Ground state of 29 particles with the Coulomb repulsion 1/r in a 3D harmonic trap

29 identical classical particles move in 3 dimensions, each with the energy U = ρ²/2 at distance ρ from the centre. Each of the 406 pairs adds v = 1/r, with r the straight-line distance. Enclose the lowest energy E₀ over all configurations.

Bounds are rounded outwards (lower ones down, upper ones up). Gaps come from the printed bounds, and shares of the gap are rounded so that they add up.

The tangent in r² at r = 3.08 gives v ≥ 0.48701 − 0.017113r² (rounded outwards). As Σ_pairs r² ≤ 29 Σρ², each particle is left with U − 0.496277ρ² ≥ 0, and E₀ ≥ 197.7.

The best of 600 numerical descents (point group C1), with its particles grouped by ρ, and with distances and energies from the unrounded positions:
particles | ρ | nearest r | ΣU | Σv within
4 | 0.99 to 1.02 | 1.56 to 1.59 | 2.026 | 3.652
25 | 2.32 to 2.46 | 1.56 to 1.66 | 71.595 | 101.909
Pairs between rows add 41.680. The total, verified and rounded up, gives E₀ ≤ 220.87.

Let K(x, x′) = Σ_m K_m(ρ, ρ′) P_m(cos γ), with Legendre polynomials of the angle γ at the centre. If each K_m is a positive semidefinite form in a few functions of ρ, then Σ_ij K, with i = j included, is a sum of squares. Subtracting it and sharing the one-body terms among the pairs gives E₀ ≥ 406 min [v − 2K(x, x′) + W(x) + W(x′)] with W = [U − K(x, x)]/28. With functions adapted to the trial configuration above, a semidefinite program picks K at sampled positions, and the minimum is then bounded rigorously on small cells, and far out by the growth of U. Its dual, the relaxed optimum, is a pair distribution that no configuration need have. The table gives its (uncertified) particle count and mean ρ in zones cut midway between the rows above. Gaps are relative to 29a|v′(a)| = 18.1, with a = 1.60 the median nearest distance.
functions for m = 0, 1, … | relaxed optimum | lower bound | gap | seconds
3 1 1 1 | 1.77 at 1.05, 27.23 at 2.11 | 211.33 | 53% | 5.5
4 3 2 1 1 1 | 0.8 at 0.83, 28.2 at 2.2 | 218.30 | 14% | 5.8
5 3 3 2 2 1 1 1 | 2.61 at 0.84, 26.39 at 2.33 | 220.38 | 2.7% | 6.7
6 4 4 3 3 2 2 2 1 1 | 3.52 at 0.95, 25.48 at 2.38 | 220.71 | 0.88% | 9.2
7 5 5 4 4 3 3 2 2 2 1 1 1 | 3.45 at 0.94, 25.55 at 2.37 | 220.74 | 0.72% | 10

A harmonic costs nothing on a thin shell where its own sum vanishes. On the trial's largest row, the unrounded angles give Σ_ij P_m(cos γ) = 0.001, 0.002, 0.34, 0.16, 0.19, 0.51, 1.32, 37.4, 119.22, 24.8, 8.26, 3.87 for m = 1 to 12. Of the best kernel's gap of 0.13 (with shares from unrounded values), 21% is the trial's Σ_ij K, led by m = 5 (5%) and m = 6 (4%). Passing from sampled positions to whole cells loses 14%, and the rest is pairs above the minimum.

The number n of particles with ρ < 1.6875 is 4 in the trial and 3.45 in the best kernel's relaxed optimum. Once n is fixed, pairs with two, one or no particles there can have separate minima. For n = 4 a new kernel gives 6 × 0.54716 + 100 × 0.54429 + 300 × 0.54348 ≥ 220.75. One more kernel is made for n = 0 to 3 together and one for n = 5 to 29 together (27 s in all), and each n takes the best bound from any kernel, the earlier ones included:
n | E, at least
0 | 220.88
1 | 220.83
2 | 220.79
3 to 4 | 220.75
5 | 220.81
6 | 220.89
7 to 29 | 220.96
Bounds above 220.87 rule out all but n = 1 to 5 for a ground state. In all, 220.75 ≤ E₀ ≤ 220.87, a gap of 0.66% against the tangent's 128%.